55 particles with the Coulomb repulsion 1/r in a periodic 2D cell

55 identical classical particles lie in a periodic cell of area 55, which is a 60° rhombus. They and their images interact by v(r) = 1/r, in a uniform neutralizing background. Enclose e₀, the least value of the energy per particle e.

Bounds, including those on the frustration, are rounded outwards (lower ones down, upper ones up) after allowing for numerical error, which can move even a round value. Gaps come from the printed bounds.

The edges are 7.969, 7.969, and the wave exp(2πik·x) with indices (n₁ n₂) has k² = q/47.631, where q = n₁² + n₂² − n₁n₂. Take Ewald's split v = s + w with s = erfc(√π r)/r, and let a hat denote the Fourier transform. Then e = b + ½ Σ s(r) + ½ Σ m ŵ(k). The first sum is over a particle's partners and images, averaged over particles, and the second over k ≠ 0, with m = |Σ exp(2πik·x)|²/3025. The constant is b = [−ŝ(0) − w(0)]/2 = −2. Both sums are nonnegative, so e₀ ≥ −2.0001.

A Bravais lattice fits if its reciprocal basis has integer indices with determinant ±55. The best found are:
basis | q | first three r (partners) | ½ Σ s | ½ Σ m ŵ | e, at most
(3 8) (8 3) | 49, 49 | 1.014 (4), 1.255 (2), 1.594 (2) | 0.023073 | 0.023073 | −1.95385
(1 7) (8 1) | 43, 57 | 0.95 (2), 1.094 (2), 1.238 (2) | 0.0253 | 0.0253 | −1.9494
(7 2) (4 9) | 39, 61 | 0.905 (2), 1.132 (2), 1.288 (2) | 0.03081 | 0.03081 | −1.9383
(4 −3) (9 7) | 37, 67 | 0.881 (2), 1.186 (2), 1.255 (2) | 0.03465 | 0.03465 | −1.9307
The best of 304 numerical descents is lower by 0.00273. A particle's nearest partners average 0.36 at 0.97, 4.84 at 0.99–1.13, 0.15 at 1.15, 0.073 at 1.18, 0.15 at 1.20 and 0.073 at 1.23, and its verified energy gives e₀ ≤ −1.95658.

Following Delsarte and Yudin, move a function g(x) = Σ g_k cos(2πk·x)/55 from the first sum to the second. Both stay nonnegative if g lies below s summed over images and g_k ≥ −ŵ(k), and the bound rises by [g₀ − g(0)]/2. Linear programs find g, and Taylor bounds on boxes prove the inequality. Gaps are relative to the 0.0434 between b and the upper bound. Unused waves have g_k = 0, so their ½ Σ m ŵ is dropped, which is listed for the best trial on the same scale. The relaxed (dual) optimum can give an unused wave an impossible m ≤ −0.002, and the first with k² < 5.5 is named.
q up to | waves | lower bound | gap | dropped | violated | seconds
16 | 60 | −1.9958 | 90% | 50% | m(5 3) = −0.22 | 0.1
31 | 120 | −1.9836 | 62% | 49% | m(6 6) = −0.26 | 0.2
52 | 198 | −1.9795 | 53% | 8.7% | m(9 6) = −0.026 | 0.3
103 | 378 | −1.96065 | 9.4% | under 0.1% | m(12 6) = −0.025 | 0.2
157 | 582 | −1.96021 | 8.4% | under 0.1% | m(14 11) = −0.012 | 0.6
237 | 858 | −1.96019 | 8.3% | under 0.1% | m(16 15) = −0.069 | 0.5
So −1.96019 ≤ e₀ ≤ −1.95658.

Some waves of the best certificate, with m averaged over those related by symmetry (uncertified; 0 means zero within the solvers' tolerance):
indices | number | q | k | ŵ | ŵ + g_k | m, relaxed | m, trial
(1 1) | 6 | 1 | 0.145 | 4.94 | 4.97 | 0 | 3×10⁻⁶
(2 1) | 6 | 3 | 0.251 | 2.11 | 2.13 | 0 | 3×10⁻⁶
(2 2) | 6 | 4 | 0.290 | 1.61 | 1.63 | 0 | 4×10⁻⁶
(6 5) | 12 | 31 | 0.807 | 0.0535 | 0.0304 | 0 | 6×10⁻⁵
(6 6) | 6 | 36 | 0.869 | 0.0337 | 0.0134 | 0 | 0.0002
(7 4) | 12 | 37 | 0.881 | 0.0308 | 0.0121 | 0 | 0.0002
(7 5) | 12 | 39 | 0.905 | 0.0258 | 0.00822 | 0 | 0.0068
(7 6) | 12 | 43 | 0.950 | 0.0181 | 0.0032 | 0 | 0.0013
(8 4) | 6 | 48 | 1.004 | 0.0118 | 0.00072 | 0 | 0.0033
(7 7) | 6 | 49 | 1.014 | 0.0109 | 0.00021 | 0 | 0.042
(8 5) | 12 | 49 | 1.014 | 0.0109 | 0.00050 | 0 | 0.058
(8 6) | 12 | 52 | 1.045 | 0.00844 | 0 | 0.19 | 0.22
(8 7) | 12 | 57 | 1.094 | 0.00558 | 0 | 0.28 | 0.034
(9 5) | 12 | 61 | 1.132 | 0.00403 | 0 | 0.024 | 0.0012
(9 6) | 12 | 63 | 1.150 | 0.00343 | 0.00032 | 0 | 0.085
(8 8) | 6 | 64 | 1.159 | 0.00316 | 0.00082 | 0 | 8×10⁻⁵
(9 7) | 12 | 67 | 1.186 | 0.00249 | 0.00091 | 0 | 0.046
(9 8) | 12 | 73 | 1.238 | 0.00155 | 0.0018 | 0 | 0.015
(10 5) | 6 | 75 | 1.255 | 0.00132 | 0.0010 | 0 | 0.00076
(10 6) | 12 | 76 | 1.263 | 0.00122 | 0.0012 | 0 | 0.00038
Over all waves, and from unrounded values, the trial's ½ Σ (ŵ + g_k) m is 50% of the gap, with 9% from (7 5), and its pairs' s − g is the rest.

The infinite triangular crystal has e = −1.960516. This cell provably frustrates it, by between 0.00032 and 0.0040 per particle.